Is the CCSD density matrix that of any state? Disiloxane (H₃SiOSiH₃) with Si–O at 2.3 Å, (4e, 4o)

The model geometry is D3d, with these bond lengths in Å: each Si–O 1.62; Si1–H1, Si1–H2, Si1–H3, Si2–H4, Si2–H5, Si2–H6 1.46. Angles: Si1–O–Si2 180°, H1–Si1–O 107°. Dihedrals: H1–Si1–Si2–H4 60°, H3–Si1–Si2–H4 180°. From there Si1–O and Si2–O are set to 2.3 Å, the pieces moving rigidly. H is the Coulomb Hamiltonian of 4 electrons in the 4 natural orbitals of a ¹Ag CASSCF/6-31G solution, with 19 inner orbitals (7 ag, 2 bg, 3 au, 7 bu) kept full. This finite model is defined by its integrals in double precision, and its lower bounds say nothing about the continuum.

Orbitals (C2h labels; main atomic weights):
1 (ag): O 2s
2 (bu): σ(Si–O); O 2p 58%, Si 3p 35%
3 (bu): σ*(Si–O); Si 3p 43%, O 2p 41%
4 (ag): σ*(Si–O); Si 3p 62%, Si 3s 11%, non-valence 18%

The determinant Φ with occupations |2200⟩ lies at −655.9233 hartree. E is H's lowest singlet eigenvalue, in millihartree (mEh) from there, and −E will be called the correlation energy. Which positivity conditions do the CCSD moments break, and does that take the CCSD energy below E?

Energy bounds are rounded outwards (lower ones down, upper ones up), and the Hartree–Fock, MP2, CCSD and CCSD(T) energies towards E. The bounds' gaps, and the percentages that follow, come from the printed numbers, and are rounded up where marked ≤.

⟨H⟩ is linear in the one- and two-electron density matrices (the moments), so its minimum under conditions that every state obeys is a lower bound, here certified in interval arithmetic. The minimizing moments are called the optimum. With annihilators a, occupations n = a†a and their total N, ⟨B†B⟩ ≥ 0 for any linear combination B of monomials aa (D), a†a† (Q) or a†a (G). For aaa (T1) or a†aa (T2), the three-electron terms cancel in ⟨B†B + BB†⟩ ≥ 0. The moments are spin-invariant, and obey the sum rules ⟨X(N − 4)⟩ = ⟨XS_z⟩ = 0 for X = 1 or a†a.

Full CI (12 ¹Ag functions) gives a state Ψ with the leading weights |2200⟩ 0.9636, |2020⟩ 0.0211, |1111⟩ 0.0093, |2002⟩ 0.0039, |0220⟩ 0.0013, |0202⟩ 0.0006. Ψ proves E ≤ −48.072 and is numerically exact, so a lower bound's gap to that is its own slack. MP2, CCSD (iterated from the CISD amplitudes) and CCSD(T) are floating-point values for the same H, on the restricted Hartree–Fock solution that Φ relaxes to. Its HOMO–LUMO gap is 0.74 hartree. In mEh from Φ, it lies at −0.361, MP2 at −36.035, CCSD at −47.976 and CCSD(T) at −48.019.

The CCSD moments are symmetrized matrix elements between its left (Λ) and right states. They obey the sum rules and give its energy, but since the two states differ, squares need not be positive. Like the optima, they are uncertified. In this selection, n with no arrow counts both spins, and S is an orbital's spin.
rounded mean of | Ψ | CCSD | DQG+T1+T2 | DQG
n₁ | 1.987 | 1.987 | 1.987 | 1.985
n₂ | 1.940 | 1.941 | 1.940 | 1.940
n₃ | 0.054 | 0.054 | 0.054 | 0.056
n₄ | 0.019 | 0.019 | 0.019 | 0.019
a†₃↑a†₃↓a₂↓a₂↑ | −0.143 | −0.143 | −0.143 | −0.146
a†₄↑a†₄↓a₂↓a₂↑ | −0.062 | −0.062 | −0.062 | −0.059
a†₃↑a†₃↓a₁↓a₁↑ | −0.036 | −0.036 | −0.036 | −0.039
S₂·S₃ | −0.006 | −0.006 | −0.006 | −0.006

An eigenvalue is the least value of a condition's mean square over B with coefficients of norm 1. For the CCSD moments:
condition | eigenvalue | its operator B
D | −0.00003 | 0.71 a₄↓a₃↑ − 0.71 a₄↑a₃↓ + …
Q | −0.00003 | 0.71 a†₁↑a†₂↓ − 0.71 a†₁↓a†₂↑ + …
G | −0.00003 | 0.97 a†₁↑a₄↓ − 0.22 a†₂↑a₃↓ + …
T1 | above −10⁻⁵ | –
T2 | −0.00009 | 0.51 n₄↓a₂↑ + 0.49 n₄↑a₂↑ + 0.43 n₃↑a₂↑ + 0.37 n₃↓a₂↑ − 0.22 a†₄↑a₃↑a₁↑ + …

CCSD violates D, for example on orbitals 1 [O 2s], 2 [σ(Si–O)] and 3, 4 [σ*(Si–O)]. Take B₁ = a₂↑a₁↑ and B₂ = a₄↑a₃↑.
rounded mean of | Ψ | CCSD
B₁†B₁ = n₁↑n₂↑ | 0.964872 | 0.964894
B₂†B₂ = n₃↑n₄↑ | 0.001378 | 0.001225
B₁†B₂ = a†₁↑a†₂↑a₄↑a₃↑ | −0.034800 | −0.034541
In the last column the cross term's size exceeds the Cauchy–Schwarz limit √(0.964894×0.001225) = 0.034380. For B = B₁ + 27B₂, ⟨B†B⟩ = 0.964894 + 729×0.001225 − 54×0.034541 = −0.007295, against 0.090234 in Ψ.

CCSD violates Q, for example on orbitals 1 [O 2s] and 3, 4 [σ*(Si–O)]. Take B₁ = a†₄↑a†₄↓, B₂ = a†₃↑a†₃↓ and B₃ = a†₁↑a†₁↓.
rounded mean of | Ψ | CCSD
B₁†B₁ = (1−n₄↑)(1−n₄↓) = 1 − n₄↑ − n₄↓ + n₄↑n₄↓ | 0.986015 | 0.986059
B₂†B₂ = (1−n₃↑)(1−n₃↓) = 1 − n₃↑ − n₃↓ + n₃↑n₃↓ | 0.968180 | 0.968284
B₃†B₃ = (1−n₁↑)(1−n₁↓) = 1 − n₁↑ − n₁↓ + n₁↑n₁↓ | 0.002054 | 0.001944
B₁†B₂ = a₄↓a₄↑a†₃↑a†₃↓ = a†₃↑a†₃↓a₄↓a₄↑ | 0.009970 | 0.010069
B₁†B₃ = a₄↓a₄↑a†₁↑a†₁↓ = a†₁↑a†₁↓a₄↓a₄↑ | −0.026364 | −0.025657
B₂†B₃ = a₃↓a₃↑a†₁↑a†₁↓ = a†₁↑a†₁↓a₃↓a₃↑ | −0.035677 | −0.035767
For B = 2B₁ + 3B₂ + 76B₃, the last column gives ⟨B†B⟩ = 4×0.986059 + 9×0.968284 + 5776×0.001944 + 12×0.010069 − 304×0.025657 − 456×0.035767 = −0.101316, against 0.357856 in Ψ.

CCSD violates G, for example on orbitals 1 [O 2s], 2 [σ(Si–O)] and 3, 4 [σ*(Si–O)]. Take B₁ = a†₄↑a₁↓, B₂ = a†₃↑a₂↓ and B₃ = a†₁↑a₄↓.
rounded mean of | Ψ | CCSD
B₁†B₁ = n₁↓(1−n₄↑) = n₁↓ − n₁↓n₄↑ | 0.985146 | 0.985160
B₂†B₂ = n₂↓(1−n₃↑) = n₂↓ − n₂↓n₃↑ | 0.964673 | 0.964715
B₃†B₃ = (1−n₁↑)n₄↓ = n₄↓ − n₁↑n₄↓ | 0.001185 | 0.001045
B₁†B₂ = a†₁↓a₄↑a†₃↑a₂↓ = −a†₁↓a†₃↑a₄↑a₂↓ | −0.003396 | −0.003426
B₁†B₃ = a†₁↓a₄↑a†₁↑a₄↓ = −a†₁↑a†₁↓a₄↓a₄↑ | 0.026364 | 0.025657
B₂†B₃ = a†₂↓a₃↑a†₁↑a₄↓ = −a†₁↑a†₂↓a₄↓a₃↑ | −0.019806 | −0.019828
For B = 3B₁ − 2B₂ − 104B₃, the last column gives ⟨B†B⟩ = 9×0.985160 + 4×0.964715 + 10816×0.001045 + 12×0.003426 − 624×0.025657 − 416×0.019828 = −0.189284, against 0.892286 in Ψ.

The lower bounds L are:
conditions | L | gap over −E | seconds
DQ | −110.954 | 131% | 0.02
DQG | −49.336 | 2.6% | 0.05
DQG+T1 | −48.182 | 0.23% | 0.04
DQG+T1+T2 | −48.073 | ≤ 0.0021% | 0.08
Each comes with an identity ⟨H⟩ − L = a sum of squares, which holds for any moments that obey the sum rules. Split by condition, the certificates found give, in mEh:
certificate | moments | D | Q | G | T1 | T2 | rounding | ⟨H⟩ − L
DQ | Ψ | 32.325 | 30.556 | – | – | – | 0.001 | 62.882
DQ | CCSD | 32.350 | 30.627 | – | – | – | 0.001 | 62.978
DQG | Ψ | 0.204 | 0.128 | 0.932 | – | – | 0.000 | 1.264
DQG | CCSD | 0.188 | 0.157 | 1.014 | – | – | 0.001 | 1.360
DQG+T1 | Ψ | 0.000 | 0.005 | 0.099 | 0.004 | – | 0.002 | 0.110
DQG+T1 | CCSD | 0.000 | 0.020 | 0.183 | 0.003 | – | 0.000 | 0.206
DQG+T1+T2 | Ψ | 0.000 | 0.000 | 0.000 | 0.000 | 0.000 | 0.001 | 0.001
DQG+T1+T2 | CCSD | 0.000 | 0.000 | 0.000 | 0.000 | 0.096 | 0.001 | 0.097

CCSD is at least 0.096 mEh above E (about 0.20% of −E), although no state has its moments. CCSD(T) is at least 0.053 mEh above E (about 0.11% of −E). MP2 is at least 12.037 mEh above E (about 25% of −E).